Weighted Anderson clusters for a spin-(½, ½, ½, 1) Heisenberg strip with four sites and two triangles per cell

Each cell n ∈ ℤ has spins aₙ, bₙ, cₙ and dₙ of lengths ½, ½, ½ and 1 (ħ = 1), and

H = Σₙ [0.5 (aₙ·bₙ + aₙ·cₙ + dₙ·dₙ₊₁) + aₙ·dₙ + dₙ·aₙ₊₁ − bₙ·cₙ].

Bound the ground-state energy per cell, e, by sharing each coupling among its copies in a finite cluster, equally and then optimally.

Gaps come from the printed, rounded bounds.

If the translates of K add up to H, then e is at least K's lowest level. All bounds are verified and rounded outwards. On the consecutive sites d₁, a₂, b₂, c₂, d₂, a₃ (written d₁…a₃), equal shares give

K = (1/2) (a₂·b₂ + a₂·c₂ + d₁·a₂ + d₂·a₃ + d₁·d₂) + a₂·d₂ − b₂·c₂.

The sectors of K begin at −2.25 for total spin 0 (6 multiplets), −2.228 for 1 (13), −1.986 for 2 (11), −0.985 for 3 (5) and 1.5 for 4 (1). So e ≥ −2.25.

The lowest multiplet has ⟨d₁·a₂⟩ = 0.50 and ⟨d₂·a₃⟩ = −0.75. To first order, moving part of a positive coupling to a copy with a higher mean raises the level. Optimizing and rounding gives

K = 0.5 a₂·b₂ + 0.5 a₂·c₂ + a₂·d₂ + d₁·a₂ − b₂·c₂ + 0.5 d₁·d₂.

The sectors of K begin at −1.75 for total spin 0, −(9 + √41)/8 ≈ −1.9254 for 1, −(9 + √41)/8 ≈ −1.9254 for 2, −1.454 for 3 and 1.5 for 4. So e ≥ −1.926. These shares leave a₃ out altogether. This cluster's −1.924 in the table below uses the shares before rounding.

Matrix-product states of bond dimension χ give e ≤ −1.622 (χ = 2), −1.709 (χ = 4), −1.731 (χ = 8), −1.738 (χ = 16), −1.740 (χ = 32) and −1.741 (χ = 48). For 11 of the 22 clusters tried, picked by their results, the table has the lower bound with equal shares, that level's total spin, and the bound with optimized shares. A gap is the distance to −1.741 as a fraction of |e| ≈ 1.741.

cluster | spins | states | equal shares | total spin | gap | optimized | gap | time
d₁…d₂ | 5 | 72 | −1.926 | 3/2 | 11% | −1.926 | 11% | 0.01 s
d₁…a₃ | 6 | 144 | −2.25 | 0 | 29% | −1.924 | 11% | 0.04 s
d₁…b₃ | 7 | 288 | −2.254 | ½ | 29% | −1.924 | 11% | 0.05 s
a₁…d₂ | 8 | 576 | −2.239 | 1 | 29% | −1.924 | 11% | 0.08 s
d₁…d₃ | 9 | 1728 | −1.843 | 0 | 5.9% | −1.819 | 4.5% | 0.3 s
a₁…b₃ | 10 | 2304 | −2.315 | 1 | 33% | −1.922 | 10% | 0.5 s
b₁…c₃ | 10 | 2304 | −2.239 | degenerate | 29% | −1.924 | 11% | 0.3 s
c₁…d₃ | 10 | 3456 | −1.843 | ½ | 5.9% | −1.819 | 4.5% | 0.9 s
d₁…a₄ | 10 | 3456 | −2.041 | ½ | 17% | −1.817 | 4.4% | 0.5 s
d₁…b₄ | 11 | 6912 | −2.026 | 1 | 16% | −1.817 | 4.4% | 2 s
d₁…c₄ | 12 | 13824 | −2.011 | 3/2 | 16% | −1.817 | 4.4% | 5 s

So −1.817 ≤ e ≤ −1.741. The lower bound comes from the row d₁…a₄, whose shares are listed below. The cluster b₁…c₃, which cuts a₁·b₁, a₁·c₁, a₁·d₁, d₀·d₁ on the left and a₃·d₃, d₂·d₃ on the right, leaves an optimized gap of 0.183, which is 2.4 times the 0.076 of d₁…a₄, which cuts a₁·d₁, d₀·d₁ on the left and a₄·b₄, a₄·c₄, a₄·d₄, d₃·d₄ on the right. On d₁…d₃ optimizing gains 0.024. With the rest kept equal, reweighting aₙ·bₙ, aₙ·cₙ and dₙ·dₙ₊₁ alone recovers under 0.1% of the unrounded gain; aₙ·dₙ and dₙ·aₙ₊₁ alone, over 99.9%; bₙ·cₙ alone, under 0.1%.

On d₁…a₄, the rounded shares below, listed from left to right, prove e ≥ −1.817. At the optimum, some state of the lowest level gives all copies of a term one mean. The means are uncertified.

term | copies' means at equal shares | new shares | common mean at the optimum | trial state
aₙ·bₙ | −0.36, −0.35 | 0.24, 0.26 | −0.338 | −0.343
aₙ·cₙ | −0.36, −0.35 | 0.24, 0.26 | −0.339 | −0.343
aₙ·dₙ | −0.64, −0.72 | 0.54, 0.46 | −0.390 | −0.379
dₙ·aₙ₊₁ | 0.23, 0.17, −0.90 | 0.43, 0.56, 0.01 | −0.375 | −0.379
bₙ·cₙ | 0.25, 0.25 | −0.5, −0.5 | 0.250 | 0.250
dₙ·dₙ₊₁ | −1.43, −0.91 | 0.24, 0.26 | −0.926 | −0.779

With coupling J on aₙ·bₙ, aₙ·cₙ and dₙ·dₙ₊₁, the cluster d₁…a₃ has these rounded best shares. The upper bounds use χ ≤ 16.

J | equal-share bound | shares of dₙ·aₙ₊₁ | e ≥ | e ≤
0.25 | −1.823 | 1, 0 | −1.5888 | −1.5790
0.75 | −2.862 | 1, 0 | −2.5 | −2.205
1 | −3.530 | 1, 0 | −3.25 | −2.757
1.5 | −4.940 | 1, 0 | −4.75 | −3.917